Using the spin of an open shell in a 2-RDM bound: 5 electrons in 5 orbitals of the radical [C]1=CC1 with its C2–C3 bond stretched to 2.40 Å

The radical C₃H₃ (SMILES [C]1=CC1, with its heavy atoms numbered from the left), with its C2–C3 bond stretched from 1.58 to 2.40 Å. Bond lengths in Å: C1–C2 1.20; C1–C3 1.30. We keep 5 electrons in 5 localized ROHF/6-31G orbitals of the doublet, and freeze the other 16. Filled in the mean field: 1 = π(C1–C2), 2 = π′(C1–C2). Half filled: 3 = π*(C2–C3). Empty: 4 = π*(C1–C2), 5 = p(C1) − p(C2) − p(C3).

H = Σ h_pq E_pq + ½ Σ (pq|rs)(E_pq E_rs − δ_qr E_ps), where E_pq = a_p†a_q + b_p†b_q, and a and b annihilate up and down electrons. Our bounds are for this finite model, defined by these rounded integrals, with h_pq = h_qp, (pq|rs) = (qp|rs) = (rs|pq) and all others zero. All energies are in millihartree.
h11 = −2002, h22 = −1996, h33 = −1510, h44 = −1665, h55 = −1571, h13 = −76, h15 = −127, h24 = −70, h35 = 136
(11|11) = 442, (11|22) = 416, (11|33) = 334, (11|44) = 431, (11|55) = 454, (22|22) = 476, (22|33) = 296, (22|44) = 488, (22|55) = 432, (33|33) = 434, (33|44) = 309, (33|55) = 350, (44|44) = 524, (44|55) = 461, (55|55) = 489
(12|12) = 18, (13|13) = 76, (14|14) = 13, (15|15) = 109, (23|23) = 5, (24|24) = 147, (25|25) = 16, (34|34) = 4, (35|35) = 75, (45|45) = 20
(11|13) = 36, (11|15) = 44, (11|24) = 22, (11|35) = −34, (22|13) = 53, (22|15) = 28, (22|24) = 8, (22|35) = −51, (33|13) = −60, (33|15) = −6, (33|24) = 18, (33|35) = 62, (44|13) = 54, (44|15) = 29, (44|24) = 10, (44|35) = −56, (55|13) = 33, (55|15) = 49, (55|24) = 28, (55|35) = −34
(12|14) = 2, (12|23) = 6, (12|25) = 3, (12|34) = −5, (12|45) = 17, (13|15) = −30, (13|24) = −48, (13|35) = −71, (14|23) = −4, (14|25) = 13, (14|34) = 4, (14|45) = 3, (15|24) = 94, (15|35) = 27, (23|25) = −4, (23|34) = −3, (23|45) = 5, (24|35) = 47, (25|34) = 4, (25|45) = 4, (34|45) = −5

How cheaply can we narrow the window on the energy E of the lowest doublet, and how much comes from its spin alone? The variational 2-RDM (two-electron reduced density matrix) lower bound, or bootstrap, is a semidefinite program. Its unknowns are the one- and two-body moments (expectation values), and it minimizes ⟨H⟩ under conditions that the true state meets. The moments that it finds, the minimizer, need not be those of any state. They can be taken real, and averaged over spin rotations and the changes of orbitals' signs that leave H unchanged. For an open shell, averaging over rotations makes the program smaller but the bound weaker. We start with the sum rules ⟨N⟩ = 5, ⟨E_pq N⟩ = 5⟨E_pq⟩ and ⟨S²⟩ = ¾, and with ⟨O†O⟩ ≥ 0 for every O that removes two electrons (the P condition), adds two (Q) or moves one (G). Our plan from the start is to take the state with Sz = S in place of the average over rotations. In the first step we compare that with some cheap conditions, and then we set a target for the gap. At each later step we try further conditions, going on to larger ones, up to a limit, if none gains much. We shortlist them by their results, and from that list keep the cheapest that meets the target, or else the cheapest that gains at least half as much as the best.

For orbital 1, say, α1 = a1†a1, β1 = b1†b1, α1′ = 1 − α1, n1 = E11, m1 = 2 − n1, q1 = n1 − 1, S1 is its spin, and z1, s1 and d1 project on zero, single and double occupation. A configuration lists the number of electrons in each orbital. The upper bound comes from a trial state, here the lowest doublet eigenvector, at −5856.444. Its main configurations, with their weights rounded down, are 22100 92.1%, 12101 2.4%, 20120 1.9%, 11111 1.3%, 02102 0.94%, 11210 0.25%. Numbers are computed in floating point unless they are called proved. Proved bounds are rounded outwards. Unproved energies and gains can be off by 1 in their last digit, as we round them so that they add up. Working uses the printed numbers, an expectation value given without working uses the unrounded moments, and a 0 may be a small number rounded.

Step 1. P, Q and G give −5867.023, which leaves a gap of 10.579. We show a few of the moments, rounded, in units of 10⁻⁴. We mostly pick ones that differ a lot from the trial state's, or that a test below depends on.
moment | meaning | trial state | minimizer
d5 | orbital 5 doubly occupied | 109 | 270
m1n5 | holes in π(C1–C2) times electrons in orbital 5 | 822 | 1193
S2·S3 | spin correlation of π′(C1–C2) and π*(C2–C3) | −5 | 151
S3·S4 | spin correlation of π*(C2–C3) and π*(C1–C2) | −4 | 137
S3·S5 | spin correlation of π*(C2–C3) and orbital 5 | −135 | −223
E51 | an electron from π(C1–C2) to orbital 5 | 35 | 60
E51E42 | electrons from π(C1–C2) to orbital 5 and from π′(C1–C2) to π*(C1–C2) | −2145 | −2619
Against the trial state, the minimizer changes the terms of H that move no electrons by +11.93. Among the others, it saves most on moving two electrons from π(C1–C2) and π′(C1–C2) to π*(C1–C2) and orbital 5 (−9.09), then an electron from π(C1–C2) to orbital 5 (−7.29), then a pair from π(C1–C2) to orbital 5 (−4.62).

In this step we search separately for inequalities that involve the total spin, and reserve up to two numbered tests for them, even if other kinds of test promise more. To find the other numbered tests, we scan thousands of simple inequalities and equations at the minimizer, and pick a few that it breaks, favouring short ones with a large estimated gain.

(1) While orbital 5 holds one electron, the other orbitals have spin 0 or 1, to make ½ in all. Then S5·S = ½(S² + S5² − (S − S5)²) is ¾ or −¼. So S5·S ≥ −¼ s5.
⟨S5·S⟩ = ⟨¾ s5 + S1·S5 + S2·S5 + S3·S5 + S4·S5⟩ = ¾(134) + (−20) + 68 + (−223) + (−72) = −146.5
⟨¼ s5 + S5·S⟩ = ¼(134) + (−146.5) = −113, which is impossible. The trial state gives 252. Mixing in 113/365 ≈ 31% of the trial state would repair it, so alone it can close at most that much of the gap.

(2) Let T = S2 + S4, the spin of π′(C1–C2) and π*(C1–C2), and R = S − T. They must couple to spin ½, so T·S = ½(S² + T² − R²) is 0 if T² = 0, and otherwise has these ranges: T² = ¾, −¼ to ¾; T² = 2, −½ to 1. So T² − T·S ≥ 0.
⟨T·R⟩ = ⟨S1·S2 + S2·S3 + S2·S5 + S1·S4 + S3·S4 + S4·S5⟩ = −73 + 151 + 68 + 88 + 137 + (−72) = 299
With T·S = T² + T·R, ⟨T² − T·S⟩ = ⟨−T·R⟩ = −299, which is impossible. The trial state gives 48.

(3) An odd number of electrons in π(C1–C2), π*(C2–C3) and orbital 5 leaves a net spin. With Y = m1 − q3 − n5 and T = S1 + S3 + S5, Y + 2Tz is odd, so its square is at least 1, and averaging over rotations gives 3Y² + 4T² ≥ 3.
⟨Y²⟩ = ⟨1 + m1 + n5 + 2 z1 − s3 + 2 d5 − 2 m1q3 − 2 m1n5 + 2 q3n5⟩ = 10000 + 737 + 674 + 2(262) − 9900 + 2(270) − 2(69) − 2(1193) + 2(−26) = −1
⟨T²⟩ = ⟨¾ s1 + ¾ s3 + ¾ s5 + 2 S1·S3 + 2 S1·S5 + 2 S3·S5⟩ = ¾(214) + ¾(9900) + ¾(134) + 2(−185) + 2(−20) + 2(−223) = 6830
⟨3Y² + 4T² − 3⟩ = 3(−1) + 4(6830) − 30000 = −2683, which is impossible. The trial state gives 212.

Erdahl's T1 condition is ⟨O†O + OO†⟩ ≥ 0 for any sum O of products of three annihilators. The three-body terms cancel. T2 is like T1, but for products of a creator followed by two annihilators. Three sets in braces give the orbitals for each of O's three factors. Doublet or quartet limits O to that spin. We can ask that a few orbitals have a positive reduced density matrix, with only the electron numbers and spins that the other orbitals can complete. Its higher moments are new unknowns, shared with any other condition on those orbitals.
A condition's cost is its number of Lagrange multipliers: one for an equation or inequality, and r(r + 1)/2 for each spin block with r rows, which makes 1000 for P, Q and G. Its least eigenvalue is that of its matrix at the current minimizer, in the moments' units, with a row for each distinct product of operators. Its gain is the rise in the bound when we add it and solve again. A density matrix has a row for each allowed state. Higher moments are chosen to make the least eigenvalue as large as possible, even where kept conditions share them.
Instead of averaging over rotations, we can take the member |ψ⟩ of the multiplet with Sz = S. Its up and down moments are then separate unknowns, the sum rules say that N↑ − 3, N↓ − 2 and S₊ = Σ a_p†b_p annihilate it, and each block has one change in Sz instead of one spin.
To search for good orbitals for a type of condition, we estimate the gains of many choices, solve with up to three of the most promising, and list the best. Other candidates may just take the orbitals of a numbered test. In all we solve with 14 conditions, and list 11.
condition | cost | least eigenvalue | gain
(2) alone | 1 | – | 2.241
(1) alone | 1 | – | 0.157
(3) alone | 1 | – | 2.636
(1) for every choice of orbitals | 5 | – | 0.165
(2) for every choice of orbitals | 10 | – | 2.241
quartet T1 | 55 | −114 | 3.792
T2 on {1,3,5}†{3}{1,5} | 99 | −200 | 3.498
density matrix of {1,3,5} | 103 | −13 | 5.066
doublet T1 on {2,4}{3,5}{1,4,5} | 210 | −189 | 4.116
density matrices of {1,2,3}, {1,3,5}, {2,3,4} and {2,3,5} | 412 | −19 | 5.653
P, Q and G for Sz = S | 2795 | – | 7.624
Taking Sz = S gains most in this table, but we put a low cap on the others' cost. Adding all of T1 instead would gain 8.473 at a cost of 875. As planned, we take Sz = S from now on, and the gap falls to 2.955. We set a target of 0.4.

Step 2.
moment | meaning | trial state | minimizer
n4 | electrons in π*(C1–C2) | 633 | 705
m2n4 | holes in π′(C1–C2) times electrons in π*(C1–C2) | 1070 | 1198
α2 − β2 | spin density of π′(C1–C2) | 4 | 36
α3 − β3 | spin density of π*(C2–C3) | 9567 | 9514
E51E42 | electrons from π(C1–C2) to orbital 5 and from π′(C1–C2) to π*(C1–C2) | −2145 | −2338

The negative eigenvalues of the whole T1 matrix, over spin orbitals, add up to −772 in those units, with most weight on products of the orbitals 145 (12%), 125 (10%), 135 (8%) and 235 (8%). Those of T2 add up to −3890, led by 3†15 (4%), 5†15 (3%), 2†15 (3%) and 1†15 (3%).

(4) In a doublet, the spins of π(C1–C2) and orbital 5 are correlated equally along every axis, since 3 S1z S5z − S1·S5 has spin 2, which can't couple ½ to ½.
⟨3 S1z S5z − S1·S5⟩ = ⟨−½ α1′α5 + ½ β1′α5 + ½ α1′β5 + a1†b5†b1a5 − ½ β1′β5⟩ = −½(238) + ½(313) + ½(130) + 5 − ½(243) = −14, which is impossible.

(5) X = α4 + β4 − α2′ takes integer values, so X(X − 1) ≥ 0.
⟨½X(X − 1)⟩ = ⟨α2′ − α2′α4 − α2′β4 + α4β4⟩ = 335 − 333 − 253 + 244 = −7, which is impossible. The trial state gives 6.

T2′ extends T2 by letting each of its two squares add its own single annihilators, on any of the same orbitals, to O. Braces limit O to some orbitals. Spin-resolved P, Q and G count only the part of O|ψ⟩ whose spin equals its Sz = M ≥ 0. With O′ = [S₊, O] and O″ = [S₊, O′], its squared norm is ⟨O†O⟩ − ⟨O′†O′⟩/(2M + 2) + ⟨O″†O″⟩/(2(2M + 2)(2M + 3)). The quadrupole sum rules say that all two-body operators of spin 2 have zero expectation in a doublet.
We solve with 14 conditions, and list 10.
condition | cost | least eigenvalue | gain
density matrix of {2,4} | 26 | – | 0.011
quadrupole sum rules | 55 | – | 0.249
T2 on {1,2} | 116 | 54 | 0.000
T2 on {1,3,5}†{2}{2,4} | 168 | −23 | 0.188
T1 on {3}{1,3}{2,3,4,5} | 194 | −37 | 0.160
T2′ on {2,4} | 216 | −0.31 | 0.001
spin-resolved P | 380 | −48 | 0.229
spin-resolved Q | 380 | −67 | 0.209
density matrices of {1,2,4}, {1,3,5} and {2,4,5} | 615 | – | 0.680
spin-resolved G | 1600 | −67 | 0.788
We keep the density matrices of {1,2,4}, {1,3,5} and {2,4,5}, and the gap falls to 2.275.

Step 3.
moment | meaning | trial state | minimizer
m2 | holes in π′(C1–C2) | 635 | 687
m2n4 | holes in π′(C1–C2) times electrons in π*(C1–C2) | 1070 | 1164
α2 − β2 | spin density of π′(C1–C2) | 4 | 12
α3 − β3 | spin density of π*(C2–C3) | 9567 | 9548
E51E42 | electrons from π(C1–C2) to orbital 5 and from π′(C1–C2) to π*(C1–C2) | −2145 | −2278

The negative eigenvalues of T1 add up to −414, led by 145 (13%), 125 (11%), 245 (9%) and 124 (9%). Those of T2 add up to −1968, led by 5†24 (5%), 4†24 (5%), 1†24 (5%) and 2†15 (4%).

(6) This tests the amplitude for moving two electrons from π(C1–C2) and π*(C1–C2) to π′(C1–C2) and orbital 5 with the T1 operators u = a2b2b4, v = a1b2b5, w = b1b2a5 and x = a1b1b4, writing (u,v) for ⟨u†v + vu†⟩.
(u,u) = ⟨α2β2β4 + α2′β2′β4′⟩ = ⟨β4 + α2′β2′ − α2′β4 − β2′β4⟩ = 335 + 246 − 246 − 329 = 6
(v,v) = ⟨α1β2β5 + α1′β2′β5′⟩ = ⟨β5 + α1′β2′ − α1′β5 − β2′β5⟩ = 237 + 69 − 120 − 45 = 141
(w,w) = ⟨β1β2α5 + β1′β2′α5′⟩ = ⟨α5 + β1′β2′ − β1′α5 − β2′α5⟩ = 436 + 71 − 306 − 93 = 108
(x,x) = ⟨α1β1β4 + α1′β1′β4′⟩ = ⟨β4 + α1′β1′ − α1′β4 − β1′β4⟩ = 335 + 123 − 59 − 73 = 326
(u,v) = ⟨a1†b5†b4a2⟩ = −27
(u,w) = ⟨−a5†b1†b4a2⟩ = 45
(u,x) = ⟨a2†b2†b1a1⟩ = 41
(v,w) = ⟨−a1†b5†b1a5⟩ = −15
(v,x) = ⟨b2†b5†b4b1⟩ = −190
(w,x) = ⟨a5†b2†b4a1⟩ = 111
For O = 5u + 3v − 3w + 2x, (O,O) = 25(6) + 9(141) + 9(108) + 4(326) + 30(−27) − 30(45) + 20(41) − 18(−15) + 12(−190) − 12(111) = −987, which is impossible. The trial state gives 141.

We solve with 24 conditions, and list 12. From a long list like this one we also drop some at random, but never the best of all.
condition | cost | least eigenvalue | gain
(6) alone | 1 | – | 0.138
quadrupole sum rules | 55 | – | 0.043
T2 on {1,2} | 116 | 60 | 0.000
(6) for every choice of orbitals | 120 | – | 0.149
T2′ on {1,2} | 216 | 45 | 0.000
spin-resolved P | 380 | −21 | 0.061
spin-resolved Q | 380 | −21 | 0.041
T1 on {1,2,4,5} | 620 | −23 | 0.389
T2 on {1,2,3} | 1422 | 19 | 0.000
spin-resolved G | 1600 | −34 | 0.425
all of T1 | 2660 | −38 | 1.011
T2 on {1,2,3,4,5}†{2,4}{2,4,5} | 3320 | −28 | 0.394
We keep all of T1, and the gap falls to 1.264.

Step 4.
moment | meaning | trial state | minimizer
α2 − β2 | spin density of π′(C1–C2) | 4 | 7
α3 − β3 | spin density of π*(C2–C3) | 9567 | 9564
S1·S5 | spin correlation of π(C1–C2) and orbital 5 | −19 | −31
S2·S4 | spin correlation of π′(C1–C2) and π*(C1–C2) | −110 | −125
E51E42 | electrons from π(C1–C2) to orbital 5 and from π′(C1–C2) to π*(C1–C2) | −2145 | −2319
Against the trial state, the minimizer changes the terms of H that move no electrons by +2.29. Among the others, it saves most on moving two electrons from π(C1–C2) and π′(C1–C2) to π*(C1–C2) and orbital 5 (−2.95).

The negative eigenvalues of T2 add up to −105, led by 4†24 (16%), 5†15 (7%), 2†24 (5%) and 4†25 (4%).

We solve with 11 conditions, and list 9.
condition | cost | least eigenvalue | gain
quadrupole sum rules | 55 | – | 0.018
T2 on {1,2} | 116 | 59 | 0.000
density matrix of {1,2,5} | 205 | – | 0.004
spin-resolved P | 380 | −5.2 | 0.044
spin-resolved Q | 380 | −4.9 | 0.035
density matrices of {1,2,3}, {1,2,5}, {1,3,4} and {1,4,5} | 820 | – | 0.007
spin-resolved G | 1600 | −5.1 | 0.126
T2 on {1,2,3,4} | 8432 | 0.69 | 0.000
T2′ on {1,2,3,4,5}†{2,5}{1,2,3,4,5} | 17010 | −8.2 | 0.607
We keep T2′ on {1,2,3,4,5}†{2,5}{1,2,3,4,5}, and the gap falls to 0.657.

We stop here, as the conditions have grown too costly.

The bound falls short of the target. All three spin-resolved conditions and the quadrupole sum rules, in place of our additions, would leave 1.857. Leaving out each addition in turn would lose 0.025, 0.109 and 0.607. For comparison, P, Q and G for Sz = S would leave 1.297 with all of T1 at a cost of 2660, or 0.427 with all of T2′ at a cost of 36960.

For the conditions that we kept, the Lagrange multipliers write H as a constant plus terms with nonnegative expectation values (a sum-of-squares certificate, too long to print). Rounding them and the trial state, checking in exact arithmetic and rounding the result outwards proves −5857.102 ≤ E ≤ −5856.443.
Evaluating the certificate in the trial state shows where the remaining gap is, rounded so as to add up: 0.011 in Q, 0.340 in G, 0.007 in the density matrices of {1,2,4}, {1,3,5} and {2,4,5}, 0.028 in all of T1 and 0.271 in T2′ on {1,2,3,4,5}†{2,5}{1,2,3,4,5}. The other condition has under 0.001.